Freezing one spin at a time: a lower bound for an 11-site piece of the triangular lattice in the Hubbard model

The sites, with one orbital each, lie on a triangular grid:

   1
 2   3       4
   5   6   7   8
     9  10
          11

The 17 nearest-neighbour bonds are 1–2–3, 5–6–7–8, 9–10–11, 1–3, 2–5, 3–5, 3–6, 4–7, 4–8, 5–9, 6–9, 6–10 and 7–10. The Hamiltonian is H = −t Σ hᵢⱼ + U Σ nᵢ↑nᵢ↓, where hᵢⱼ = Σσ (c†ᵢσ cⱼσ + h.c.) hops along a bond. Here t = −1 and U = 8, so energies are in units of |t|.

We bound E₀, the lowest energy of this finite lattice model with 10 electrons, from below using only 11×11 matrices.

Bounds are rounded outwards (lower ones down, upper ones up), unless marked “about”. Gaps and percentages come from the printed numbers.

The one-electron levels are −2.087, −1.919, −1.593, −1, −0.875, −0.480, −0.185, 0.602, 1.568, 2.372 and 3.598, so 10 free electrons close a shell below a gap of 0.395. Minimizing the one-body part and the interaction separately gives about −14.95. From above, the best determinant found, with Sᶻ = 1, gives −4.924 and a Lanczos vector of spin 0 over 213,444 determinants gives E₀ ≤ −6.232, a correlation energy of 1.308.

Every multiplet has a state with five electrons of each spin. Write H = H↑ + H↓, where H↑ has the up spins' one-body terms and half of the interaction. The down electrons don't move in H↑ (a Falicov–Kimball model), so its minimum is found by freezing them on five sites, raising those by 4, and filling the lowest five levels. H↓ has the same minimum. There are 462 patterns, in 336 symmetry classes, and all were bounded in interval arithmetic in 0.01 s. These are the lowest eight and the highest two. A bond is cut if just one of its ends holds a frozen electron.

frozen on | equivalent patterns | bonds cut | moving electrons there | energy ≥
{1, 2, 4, 8, 11} | 1 | 6 | 0.21 | −4.2570
{1, 4, 7, 9, 11} | 2 | 10 | 0.31 | −4.2407
{1, 4, 5, 8, 11} | 1 | 9 | 0.30 | −4.2316
{1, 4, 8, 10, 11} | 1 | 7 | 0.25 | −4.2259
{4, 7, 8, 9, 11} | 1 | 6 | 0.27 | −4.2234
{1, 2, 4, 7, 11} | 2 | 8 | 0.24 | −4.2071
{2, 3, 4, 8, 11} | 1 | 8 | 0.21 | −4.1543
{1, 4, 7, 8, 11} | 1 | 5 | 0.23 | −4.1467
{3, 6, 7, 9, 10} | 1 | 8 | 0.33 | −2.6312
{3, 5, 6, 7, 10} | 1 | 9 | 0.38 | −2.5951

With {1, 2, 4, 8, 11} frozen, the filled levels are −1.906, −1.647, −1.177, −0.047 and 0.521, and the next is 2.686. Before rounding, the filled levels add up to the table's first energy, so E₀ ≥ 2×(−4.2570) = −8.5140. That closes 74% of the distance from −14.95 to the upper bound and leaves 174% of the correlation energy.

Nothing yet makes the frozen and the moving electrons share one density, as the two spins do at Sᶻ = 0 in any multiplet. Adding Σ wᵢ(nᵢ↑ − nᵢ↓) to H↑ and subtracting it from H↓ leaves H unchanged, and keeps the halves mirror images. A moving electron now pays wᵢ and a frozen one −wᵢ. The table gives mean densities per spin and site for the pattern above, each rounded on its own, and tuned values of w, with w₁ = 0.

equivalent sites | frozen | moving | trial state | w
1 | 1 | 0.03 | 0.48 | 0
2 | 1 | 0.08 | 0.45 | 0.05
3 | 0 | 0.88 | 0.44 | 0.09
4, 8 | 1 | 0.03 | 0.50 | 0
5 | 0 | 0.81 | 0.42 | 0.15
6 | 0 | 0.66 | 0.42 | 0.11
7 | 0 | 0.86 | 0.45 | 0.11
9 | 0 | 0.79 | 0.41 | 0.03
10 | 0 | 0.79 | 0.45 | 0.09
11 | 1 | 0.04 | 0.48 | −0.1

lowest patterns now | bonds cut | filled levels' sum ≥ | Σw over the pattern | energy ≥
{1, 5, 6, 9, 11} | 9 | −3.7240 | 0.19 | −3.9140
{1, 5, 6, 9, 10} | 8 | −3.5308 | 0.38 | −3.9108
{1, 2, 4, 7, 10} | 9 | −3.6601 | 0.25 | −3.9101
{1, 4, 7, 9, 11} | 10 | −3.8694 | 0.04 | −3.9094
{1, 2, 5, 6, 10} | 10 | −3.5087 | 0.4 | −3.9087
{4, 6, 8, 9, 10} | 8 | −3.6787 | 0.23 | −3.9087

So E₀ ≥ 2×(−3.9140) = −7.8280, and the gap shrinks by 30%, to 122% of the correlation energy. For other U and electron numbers N the same steps give:

U | N | a lowest pattern at w = 0 | bonds cut | E₀ ≥ | with tuned w | E₀ ≤ (determinant)
−4 | 10 | {2, 3, 4, 6, 10} | 12 | −28.606 | −28.104 | −26.290
0.5 | 10 | {1, 5, 6, 9, 11} | 9 | −14.156 | −13.801 | −13.722
2 | 10 | {1, 5, 6, 9, 11} | 9 | −12.168 | −11.421 | −10.266
4 | 10 | {1, 4, 7, 9, 11} | 10 | −10.345 | −9.618 | −7.234
16 | 10 | {1, 2, 4, 8, 11} | 6 | −7.593 | −6.639 | −4.019
8 | 4 | {1, 4} | 4 | −7.867 | −7.308 | −6.599
8 | 6 | {4, 8, 11} | 3 | −10.486 | −9.264 | −7.954
8 | 8 | {1, 4, 8, 11} | 5 | −11.126 | −9.983 | −7.695
8 | 12 | {1, 4, 5, 7, 10, 11} | 11 | −0.090 | 0.157 | 2.670
8 | 14 | {1, 3, 4, 5, 6, 7, 10} | 9 | 12.493 | 12.979 | 16.009
8 | 16 | {2, 3, 4, 5, 6, 7, 8, 10} | 6 | 26.917 | 27.776 | 30.584